Casimir inequalities for a spin-½ Heisenberg strip with two sites and two triangles per cell

Each cell n ∈ ℤ has spins aₙ and bₙ of length ½ (ħ = 1), and

H = Σₙ [aₙ·bₙ + aₙ·aₙ₊₁ + aₙ·bₙ₊₁ + bₙ·aₙ₊₁].

Bound the ground-state energy per cell, e, in exact rationals by adding angular momenta.

Bounds and percentage ranges are rounded outwards (lower ends down, upper ends up), but a fraction's decimal after ≈ is rounded to the nearest. The gap and percentages come from the printed bounds.

Averaged over n, let x = ⟨aₙ·bₙ⟩, y = ⟨aₙ·aₙ₊₁⟩ and z = ⟨aₙ·bₙ₊₁ + bₙ·aₙ₊₁⟩/2, so that e = x + y + 2z. A block here is two groups of spins, with one coupling inside each and one between them. The pairs in a group of total length A add up to [A(A + 1) − Σs(s + 1)]/2, and groups of lengths A ≥ B have a scalar product in [−B(A + 1), AB]. A block's lowest level, averaged over its images under the lattice's symmetries, is a linear inequality on the means, and a linear program combines these.

Single bonds give x ≥ −3/4, y ≥ −3/4 and z ≥ −3/4, so e ≥ −3/4 − 3/4 − 3/2 = −3.

Blocks of three spins:
- (a₁ + b₁ + a₂)² ≥ 3/4 (spin ½ or more) puts its three pairs' sum at or above (3/4 − 3×3/4)/2, so x + y + z ≥ −3/4 (the last optimum had −9/4).
- b₂·(a₁ + a₃) ≥ −½×(1 + 1), so z ≥ −1/2 (was −3/4).
Then e = (x + y + z) + z ≥ −3/4 − 1/2 = −5/4 = −1.25. An optimal point is x = 1/4, y = −1/2, z = −1/2. Such blocks of four, five or six gain nothing in x, y and z alone.

Bring in the uncoupled p = ⟨aₙ·aₙ₊₂⟩, which must cancel in the end:
- With a₁ + a₂ + a₃ of length ½ or 3/2, 3 b₂·(a₁ + a₂ + a₃) + a₁·a₂ + a₁·a₃ + a₂·a₃ is at least −9/4 − 3/4 = −3 or −15/4 + 3/4 = −3, so 3x + 2y + 6z + p ≥ −3.
- a₂·(a₁ + b₁ + a₃ + b₃) ≥ −½×(2 + 1), so y + z ≥ −3/4 (was −1).
- a₁·a₃ ≤ ½×½, so p ≤ 1/4.
Then e = (1/4)(x + y + z) + (1/4)(3x + 2y + 6z + p) + (1/4)(y + z) − (1/4)p ≥ −3/16 − 3/4 − 3/16 − 1/16 = −19/16 = −1.1875. An optimal point is x = 0, y = −5/16, z = −7/16, p = 1/4.

Bring in the uncoupled q = ⟨bₙ·bₙ₊₁⟩, r = ⟨aₙ·bₙ₊₂ + bₙ·aₙ₊₂⟩/2 and t = ⟨bₙ·bₙ₊₂⟩, which must cancel in the end:
- With a₁ + b₁ + b₂ + a₃ + b₃ of length ½, 3/2 or 5/2, 3 a₂·(a₁ + b₁ + b₂ + a₃ + b₃) + a₁·b₁ + a₁·b₂ + a₁·a₃ + a₁·b₃ + b₁·b₂ + b₁·a₃ + b₁·b₃ + b₂·a₃ + b₂·b₃ + a₃·b₃ is at least −9/4 − 3/2 = −15/4, −15/4 + 0 = −15/4 or −21/4 + 5/2 = −11/4, so 5x + 6y + 8z + p + 2q + 2r + t ≥ −15/4.
- With a₂ + a₃ of length 0 or 1, (a₂ + a₃)·(b₁ + b₂ + b₃ + b₄) + 3 a₂·a₃ is at least 0 − 9/4 = −9/4 or −3 + 3/4 = −9/4, so 2x + 3y + 4z + 2r ≥ −9/4.
- With b₂ + a₃ + b₃ of length ½ or 3/2, −3 b₁·(b₂ + a₃ + b₃) + b₂·a₃ + b₂·b₃ + a₃·b₃ is at least −3/4 − 3/4 = −3/2 or −9/4 + 3/4 = −3/2, so x + z − 2q − 3r − 3t ≥ −3/2.
- With b₂ + a₃ of length 0 or 1, −2 b₁·(b₂ + a₃) + b₂·a₃ is at least 0 − 3/4 = −3/4 or −1 + 1/4 = −3/4, so z − 2q − 2r ≥ −3/4.
- (b₁ + a₂ + b₃)² ≥ 3/4 (spin ½ or more) puts its three pairs' sum at or above (3/4 − 3×3/4)/2, so 2z + t ≥ −3/4.
Then e = (5/67)(3x + 2y + 6z + p) + (8/67)(5x + 6y + 8z + p + 2q + 2r + t) + (3/67)(2x + 3y + 4z + 2r) + (6/67)(x + z − 2q − 3r − 3t) + (2/67)(z − 2q − 2r) + (10/67)(2z + t) − (13/67)p ≥ −15/67 − 30/67 − 27/268 − 9/67 − 3/134 − 15/134 − 13/268 = −73/67 ≈ −1.0896. An optimal point is x = −25/268, y = −5/268, z = −131/268, p = 1/4, q = 21/134, r = −7/268, t = 61/268.

All two-group blocks of up to six among seven consecutive spins (ordered a₁, b₁, a₂, …), with 10 unknowns, give e ≥ −1.0889 from 9 inequalities, a separate certificate that is not printed. The uncoupled p, q, r and t were picked with hindsight, by trying subsets of the means in this program's certificate.

From above, take products of blocks in which two groups at full length are coupled to their least total spin. The projection theorem gives the moments, and a bond between blocks has their product. Periods of 1, 2, 3 and 4 cells were searched.
- Single spins, repeated every cell: point a₁ up and b₁ down. Then x = −1/4, y = 1/4 and z = −1/4, so e ≤ −1/2 = −0.5.
- Pairs, repeated every cell: couple a₁ with b₁ to a singlet, so that ⟨a₁·b₁⟩ = −3/4. Then x = −3/4, y = 0 and z = 0, so e ≤ −3/4 = −0.75.
- Up to four spins, repeated every two cells: couple a₁ + a₂ (spin 1) with b₁ + b₂ (spin 1) to a singlet, so that, for example, ⟨a₁·b₁⟩ = −1/2. Then x = −1/2, y = (1/4 + 0)/2 = 1/8 and z = (−2×1/2 + 2×0)/4 = −1/4, so e ≤ −7/8 = −0.875.

Numerically, locally translation-invariant density matrices on 10 spins certify e ≥ −0.973 (0.6 s for the best cluster tried), and a matrix-product state of bond dimension 32 certifies e ≤ −0.952 (0.7 s). The gap between the rational bounds −1.0889 (from all two-group blocks) and −7/8 is 0.2139, about 22% of |e| ≈ 0.952. By the numerical bounds, the rational lower bound's own error is 54 to 65% of that gap.

The matrix-product state has x = −0.420, y = 0.182, z = −0.357, p = 0.117, q = 0.187, r = −0.092 and t = 0.119 (uncertified). Its excess over −73/67 is the sum of each inequality's slack times its multiplier:

inequality | slack | multiplier | product
3x + 2y + 6z + p ≥ −3 | 0.079 | 5/67 | 0.006
5x + 6y + 8z + p + 2q + 2r + t ≥ −15/4 | 0.312 | 8/67 | 0.037
2x + 3y + 4z + 2r ≥ −9/4 | 0.344 | 3/67 | 0.015
x + z − 2q − 3r − 3t ≥ −3/2 | 0.268 | 6/67 | 0.024
z − 2q − 2r ≥ −3/4 | 0.203 | 2/67 | 0.006
2z + t ≥ −3/4 | 0.155 | 10/67 | 0.023
p ≤ 1/4 | 0.133 | 13/67 | 0.026

These products, from the rounded means, add up to 0.137.

With coupling J on the z bonds, e = x + y + 2Jz. Keep to coupled pairs. Other blocks then matter too:
- a₁·(b₁ + a₂) ≥ −½×(1 + 1), so x + y ≥ −1.

J | optimal x, y, z | e ≥
0 to 1/2 | −3/4, −1/4, 1/4 | −1 + (1/2)J
1/2 to 4 | 0, −1/4, −1/2 | −1/4 − J